Electrons at fillings 1/5, 2/5 and 4/5 of graphene's N = 1 Landau level, above a metal gate

Spin-polarized electrons on the infinite plane are confined to graphene's N = 1 Landau level, with ν particles per flux quantum. Lengths are in magnetic lengths ℓ, and energies in e²/ℓ. A metal plane at distance 1.5 gives each charge an opposite image. The pair potential is v(r) = 1/r − 1/√(r² + 9), with transform v̂(k) = 2π(1 − exp(−3k))/k. The level's form factor is F = 1 − (1/4)x, with x = k². We bound ε, the least interaction energy per particle less the uniform mean field, in this projected model.

Bounds are rounded outwards: lower ones and their terms down, and upper ones (the trial states' energies) up. Gaps and percentages come from the printed numbers.

The guiding centres Rⱼ have a structure factor s = ⟨|Σⱼ exp(ik·Rⱼ)|²⟩/N ≥ 0, averaged over angles and without the mean density's peak. Write x = k² and [f] = ∫s f exp(−x/2) dx. A particle has on average aₘ = 2ν − 2(−1)ᵐ + [Lₘ] ≥ 0 partners of relative angular momentum m, with Laguerre's Lₘ(x). The statistics make aₘ = 0 for even m. Pairs of holes can't be negative in number either, so aₘ ≥ 8 − 4/ν for odd m. With U = (1 − (1/4)x)² v̂/(4π), ε = ε₀ + [U]/2, where ε₀ = −½∫U exp(−x/2) dx = −0.288962, rounded down. Since s ≥ 0, any W ≤ U has [W] ≤ [U]. A certificate is a W whose moment the constraints bound from below. Interval arithmetic proves each inequality for all x > 0.

Those are the pair constraints. For three-fermion operators O, ⟨O†O + OO†⟩ ≥ 0 gives matrix conditions on the same unknowns. T2 is for a pair with odd m and a hole with angular momentum j about it, up to some m + j. Its diagonal is aₘ/4 + [ψ] ≥ 1, where ψ = 2(i!/(i + l)!) xˡ Lᵢ⁽ˡ⁾(x)² exp(−x/2), i = min(m, j) and l = |m − j|. T1 is for three particles, up to some total angular momentum, and starts with 3a₁ + a₃ ≥ 16 − 16/(3ν).

ν = 1/5.
W = 0.276L₀ + 0.13L₁ + 0.057L₂ + 0.013L₃ = 0.476 − 0.283x + 0.096x²/2 − 0.013x³/6 ≤ U

x | 0.5 | 1 | 1.8 | 4 | 7.6 | 10 | 15
U | 0.4765 | 0.2672 | 0.1107 | 0 | 0.1469 | 0.3557 | 0.9763
W | 0.3462 | 0.2388 | 0.1095 | −0.0267 | 0.1466 | 0.2793 | −0.2815

So [W] = 0.38 − 0.952ν + 0.13a₁ + 0.013a₃, and ε ≥ −0.28897 + 0.09480 = −0.19417.

ν = 2/5.
W = 0.22L₀ + 0.0946L₁ + 0.0419L₂ + 0.0078L₃ = 0.3643 − 0.2018x + 0.0653x²/2 − 0.0078x³/6 ≤ U

x | 0.5 | 1 | 2 | 2.8 | 4 | 7.2 | 10 | 15
U | 0.4765 | 0.2672 | 0.0871 | 0.0267 | 0 | 0.1192 | 0.3557 | 0.9763
W | 0.2714 | 0.1939 | 0.0809 | 0.0267 | −0.0037 | 0.1187 | 0.3113 | 0.2961

So [W] = 0.04836 + 0.0712a₁ + 0.0078(3a₁ + a₃ − 8/3), and ε ≥ −0.28897 + 0.02418 = −0.26479.

ν = 4/5.
W = 0.2763L₀ + 0.1295L₁ + 0.0566L₂ + 0.0128L₃ = 0.4752 − 0.2811x + 0.095x²/2 − 0.0128x³/6 ≤ U

x | 0.5 | 1 | 1.8 | 4 | 7.6 | 10 | 15
U | 0.4765 | 0.2672 | 0.1107 | 0 | 0.1469 | 0.3557 | 0.9763
W | 0.3463 | 0.2395 | 0.1107 | −0.0257 | 0.1460 | 0.2809 | −0.2538

So [W] = 0.04778 + 0.1295(a₁ − 3) + 0.0128(a₃ − 3), and ε ≥ −0.288962 + 0.023890 = −0.265072.

Upper bounds come from Hartree–Fock states. Uniform occupation gives νε₀, and each density wave adds its direct energy less its exchange.

State | ν = 1/5 | ν = 2/5 | ν = 4/5
uniform occupation | −0.0577 | −0.1155 | −0.23116
stripes | −0.1446 (period 4.7) | −0.2030 (period 4) | −0.25287 (period 4.7)
triangular Wigner crystal | −0.1723 | −0.2199 | −0.25980 (of holes)
triangular crystal of 2-particle bubbles | −0.0865 | −0.1937 | −0.23836 (of holes)
triangular crystal of 3-particle bubbles | – | −0.1616 | –

Optimized lower bounds follow, first from the pair constraints up to a given m, and last with one group of them left out.

Constraints | ν = 1/5 | ν = 2/5 | ν = 4/5 | Time
s ≥ 0 alone | −0.2890 | −0.2890 | −0.28897 | –
m ≤ 1 | −0.2537 | −0.2845 | −0.28015 | 0.03 s
m ≤ 3 | −0.1934 | −0.2709 | −0.26505 | 0.08 s
m ≤ 5 | −0.1851 | −0.2676 | −0.26300 | 0.04 s
m ≤ 7 | −0.1839 | −0.2676 | −0.26270 | 0.06 s
m ≤ 11 | −0.1839 | −0.2664 | −0.26269 | 0.09 s
m ≤ 15 | −0.1837 | −0.2663 | −0.26265 | 0.1 s
m ≤ 19 | −0.1836 | −0.2663 | −0.26261 | 0.1 s
pairs and T1 to 15 | −0.1836 | −0.2631 | −0.26261 | 0.3 s
pairs and T2 to 4 | −0.1836 | −0.2663 | −0.26261 | 0.2 s
pairs and T2 to 10 | −0.1832 | −0.2555 | −0.26253 | 0.4 s
pairs and T1 to 15 and T2 to 16 | −0.1822 | −0.2541 | −0.26226 | 1.1 s
m ≤ 19 without the statistics' zeros | −0.1837 | −0.2705 | −0.26264 | –
m ≤ 19 without aₘ ≥ 0 | −0.2819 | −0.2837 | −0.26261 | –
m ≤ 19 without hole pairs | – | – | −0.28719 | –

With gaps relative to the best trial state's gain over uniform occupation:
At ν = 1/5, −0.1822 ≤ ε ≤ −0.1723 (8.6%); T1 and T2 close 12% of the gap that pairs leave.
At ν = 2/5, −0.2541 ≤ ε ≤ −0.2199 (33%); T1 and T2 close 26% of the gap that pairs leave.
At ν = 4/5, −0.26226 ≤ ε ≤ −0.25980 (8.6%); T1 and T2 close 12% of the gap that pairs leave.

The first amplitudes at the relaxations' optima are uncertified, and 0 means under 0.0005.

m | 1 | 3 | 5 | 7
pseudopotential Vₘ | 0.248 | 0.0880 | 0.0451 | 0.0284
ν = 1/5: aₘ with pair constraints | 0 | 0 | 0 | 0.83
with T1 and T2 | 0 | 0 | 0.29 | 1.26
in the best trial state | 0.01 | 0.17 | 0.71 | 1.38
ν = 2/5: aₘ with pair constraints | 0 | 2.04 | 4.32 | 0.12
with T1 and T2 | 0.06 | 2.95 | 1.81 | 0.79
in the best trial state | 0.58 | 2.01 | 2.11 | 1.28
ν = 4/5: aₘ with pair constraints | 3.00 | 3.00 | 3.00 | 3.21
with T1 and T2 | 3.00 | 3.00 | 3.07 | 3.32
in the best trial state | 3.00 | 3.04 | 3.18 | 3.35